Anticommuting sets for six Majorana fermions with nine couplings

The γᵢ are Hermitian, with γᵢγⱼ + γⱼγᵢ = 2δᵢⱼ, and act on 8 states, of both fermion parities. A string is a Hermitian product such as iγ₁γ₂, and squares to 1. Enclose the lowest eigenvalue E₀ of
  (a) H = iγ₄γ₅ + γ₁γ₂γ₃γ₅ − 2γ₁γ₂γ₃γ₆ − γ₁γ₂γ₄γ₆ − γ₁γ₂γ₅γ₆ − 2γ₁γ₃γ₄γ₆ + γ₁γ₃γ₅γ₆ + 3γ₂γ₃γ₅γ₆ − 4γ₃γ₄γ₅γ₆
  (b) H = −4iγ₄γ₅ + 4γ₁γ₂γ₃γ₅ − 2γ₁γ₂γ₃γ₆ − 2γ₁γ₂γ₄γ₆ + 2γ₁γ₂γ₅γ₆ + 2γ₁γ₃γ₄γ₆ − 4γ₁γ₃γ₅γ₆ − 3γ₂γ₃γ₅γ₆ + γ₃γ₄γ₅γ₆

Bounds are rounded outwards (lower ones down, upper ones up). Percentages come from the rounded numbers as printed.

(a) Giving each term its own lowest eigenvalue, E₀ ≥ −16. These terms anticommute:
  iγ₄γ₅ with γ₁γ₂γ₃γ₅, γ₁γ₂γ₄γ₆, γ₁γ₂γ₅γ₆, γ₁γ₃γ₄γ₆, γ₁γ₃γ₅γ₆, γ₂γ₃γ₅γ₆
  γ₁γ₂γ₃γ₅ with γ₁γ₂γ₃γ₆, γ₁γ₂γ₅γ₆, γ₁γ₃γ₅γ₆, γ₂γ₃γ₅γ₆
  γ₁γ₂γ₃γ₆ with γ₁γ₂γ₄γ₆, γ₁γ₂γ₅γ₆, γ₁γ₃γ₄γ₆, γ₁γ₃γ₅γ₆, γ₂γ₃γ₅γ₆
  γ₁γ₂γ₄γ₆ with γ₁γ₂γ₅γ₆, γ₁γ₃γ₄γ₆
  γ₁γ₂γ₅γ₆ with γ₁γ₃γ₅γ₆, γ₂γ₃γ₅γ₆
  γ₁γ₃γ₄γ₆ with γ₁γ₃γ₅γ₆, γ₃γ₄γ₅γ₆
  γ₁γ₃γ₅γ₆ with γ₂γ₃γ₅γ₆, γ₃γ₄γ₅γ₆
  γ₂γ₃γ₅γ₆ with γ₃γ₄γ₅γ₆
A sum Σ aP of mutually anticommuting strings squares to Σ a², so it is at least −√(Σ a²). Splitting the terms into such groups,
  γ₁γ₂γ₃γ₅ + iγ₄γ₅ − γ₁γ₂γ₅γ₆ ≥ −√(1 + 1 + 1) = −√3
  −2γ₁γ₂γ₃γ₆ − γ₁γ₂γ₄γ₆ − 2γ₁γ₃γ₄γ₆ ≥ −√(4 + 1 + 4) = −3
  γ₁γ₃γ₅γ₆ + 3γ₂γ₃γ₅γ₆ − 4γ₃γ₄γ₅γ₆ ≥ −√(1 + 9 + 16) = −√26
and E₀ ≥ −3 − √3 − √26 ≥ −9.8311.

Putting a = ⟨P⟩ gives Σ⟨P⟩² ≤ 1 on any such set. These inequalities can be added with weights, even where the sets overlap. The weighted sets
  4 × {iγ₄γ₅, γ₁γ₂γ₄γ₆, γ₁γ₃γ₄γ₆}
  1 × {γ₁γ₂γ₃γ₆, γ₁γ₂γ₄γ₆, γ₁γ₃γ₄γ₆}
  7 × {γ₁γ₂γ₃γ₅, γ₁γ₂γ₃γ₆, γ₁γ₂γ₅γ₆, γ₁γ₃γ₅γ₆, γ₂γ₃γ₅γ₆}
  5 × {γ₁γ₃γ₄γ₆, γ₁γ₃γ₅γ₆, γ₃γ₄γ₅γ₆}
  8 × {γ₁γ₃γ₅γ₆, γ₂γ₃γ₅γ₆, γ₃γ₄γ₅γ₆}
add up to 4⟨iγ₄γ₅⟩² + 7⟨γ₁γ₂γ₃γ₅⟩² + 8⟨γ₁γ₂γ₃γ₆⟩² + 5⟨γ₁γ₂γ₄γ₆⟩² + 7⟨γ₁γ₂γ₅γ₆⟩² + 10⟨γ₁γ₃γ₄γ₆⟩² + 20⟨γ₁γ₃γ₅γ₆⟩² + 15⟨γ₂γ₃γ₅γ₆⟩² + 13⟨γ₃γ₄γ₅γ₆⟩² ≤ 25. By Cauchy–Schwarz, with each squared coupling divided by its coefficient in that sum,
  ⟨H⟩² ≤ 25·(1/4 + 1/7 + 4/8 + 1/5 + 1/7 + 4/10 + 1/20 + 9/15 + 16/13) = 8000/91,
so E₀ ≥ −9.3762.

For an upper bound, start from the state with iγ₁γ₂ = iγ₄γ₅ = −1, iγ₃γ₆ = 1. With c = cos θ and s = sin θ, U = exp(iθG/2) has U†PU = cP + i·sPG if P anticommutes with G. Apply U for
  G = iγ₁γ₅, c₁ = 4/5, s₁ = −3/5
Only products of the fixed strings have nonzero means in the starting state, so ⟨iγ₄γ₅⟩ = −c₁ = −4/5, ⟨γ₁γ₂γ₃γ₅⟩ = ⟨γ₁γ₂γ₄γ₆⟩ = ⟨γ₁γ₂γ₅γ₆⟩ = ⟨γ₁γ₃γ₅γ₆⟩ = 0, ⟨γ₁γ₂γ₃γ₆⟩ = ⟨γ₃γ₄γ₅γ₆⟩ = c₁ = 4/5, ⟨γ₁γ₃γ₄γ₆⟩ = −s₁ = 3/5, ⟨γ₂γ₃γ₅γ₆⟩ = s₁ = −3/5. This gives ⟨H⟩ = −4/5 − 2·(4/5) − 2·(3/5) + 3·(−3/5) − 4·(4/5) = −43/5 = −8.6.

Hence −9.3762 ≤ E₀ ≤ −8.6, a gap of 9.0% of the trial energy's depth below the spectrum's mean (at 0). Numerically (uncertified) E₀ ≈ −8.8328, so the lower bound has 70% of the slack. In the numerical ground state the sets have Σ⟨P⟩² ≈ 0.94, 0.94, 1.00, 0.98, 0.97. Equality in the bound would need, among other things, ⟨γ₁γ₂γ₄γ₆⟩ ≈ 0.53, ⟨γ₁γ₂γ₃γ₅⟩ ≈ −0.38 and ⟨γ₁γ₂γ₅γ₆⟩ ≈ 0.38, where that state has 0.07, −0.02 and 0.25.

(b) Term by term, E₀ ≥ −24. Grouping the terms,
  4γ₁γ₂γ₃γ₅ − 4iγ₄γ₅ + 2γ₁γ₂γ₅γ₆ − 4γ₁γ₃γ₅γ₆ − 3γ₂γ₃γ₅γ₆ ≥ −√(16 + 16 + 4 + 16 + 9) = −√61
  −2γ₁γ₂γ₃γ₆ − 2γ₁γ₂γ₄γ₆ + 2γ₁γ₃γ₄γ₆ ≥ −√(4 + 4 + 4) = −2√3
  γ₃γ₄γ₅γ₆ ≥ −1
and E₀ ≥ −1 − 2√3 − √61 ≥ −12.2744.

The weighted sets
  4 × {iγ₄γ₅, γ₁γ₂γ₄γ₆, γ₁γ₃γ₄γ₆}
  5 × {γ₁γ₂γ₃γ₅, γ₁γ₂γ₃γ₆, γ₁γ₂γ₅γ₆, γ₁γ₃γ₅γ₆, γ₂γ₃γ₅γ₆}
  6 × {iγ₄γ₅, γ₁γ₂γ₃γ₅, γ₁γ₂γ₅γ₆, γ₁γ₃γ₅γ₆, γ₂γ₃γ₅γ₆}
  2 × {γ₁γ₃γ₄γ₆, γ₁γ₃γ₅γ₆, γ₃γ₄γ₅γ₆}
add up to 10⟨iγ₄γ₅⟩² + 11⟨γ₁γ₂γ₃γ₅⟩² + 5⟨γ₁γ₂γ₃γ₆⟩² + 4⟨γ₁γ₂γ₄γ₆⟩² + 11⟨γ₁γ₂γ₅γ₆⟩² + 6⟨γ₁γ₃γ₄γ₆⟩² + 13⟨γ₁γ₃γ₅γ₆⟩² + 11⟨γ₂γ₃γ₅γ₆⟩² + 2⟨γ₃γ₄γ₅γ₆⟩² ≤ 17. By Cauchy–Schwarz,
  ⟨H⟩² ≤ 17·(16/10 + 16/11 + 4/5 + 4/4 + 4/11 + 4/6 + 16/13 + 9/11 + 1/2) = 615077/4290,
so E₀ ≥ −11.9740.

For an upper bound, start from the state with iγ₁γ₂ = −1, iγ₄γ₅ = iγ₃γ₆ = 1. Apply U in turn for
  G = iγ₃γ₄, c₁ = 21/29, s₁ = 20/29
  G = iγ₁γ₄, c₂ = 15/17, s₂ = −8/17
  G = iγ₃γ₅, c₃ = 24/25, s₃ = −7/25
Then ⟨iγ₄γ₅⟩ = ⟨γ₁γ₂γ₃γ₆⟩ = c₁c₂c₃ = 1512/2465, ⟨γ₁γ₂γ₃γ₅⟩ = −s₁c₂ = −300/493, ⟨γ₁γ₂γ₄γ₆⟩ = s₁ = 20/29, ⟨γ₁γ₂γ₅γ₆⟩ = c₁c₂s₃ = −441/2465, ⟨γ₁γ₃γ₄γ₆⟩ = ⟨γ₂γ₃γ₅γ₆⟩ = 0, ⟨γ₁γ₃γ₅γ₆⟩ = −s₂ = 8/17, ⟨γ₃γ₄γ₅γ₆⟩ = −c₂ = −15/17. This gives ⟨H⟩ = −4·(1512/2465) + 4·(−300/493) − 2·(1512/2465) − 2·(20/29) + 2·(−441/2465) − 4·(8/17) − 15/17 ≤ −10.6162.

Hence −11.9740 ≤ E₀ ≤ −10.6162, a gap of 13% of the trial energy's depth below the spectrum's mean (at 0). Numerically E₀ ≈ −11.3706, so the upper bound has 56% of the slack. In the ground state the sets have Σ⟨P⟩² ≈ 0.89, 1.00, 1.00, 0.64. Equality in the bound would need, among other things, ⟨γ₁γ₃γ₄γ₆⟩ ≈ −0.47, ⟨γ₁γ₂γ₅γ₆⟩ ≈ −0.26 and ⟨γ₂γ₃γ₅γ₆⟩ ≈ 0.39, where that state has −0.29, −0.15 and 0.33.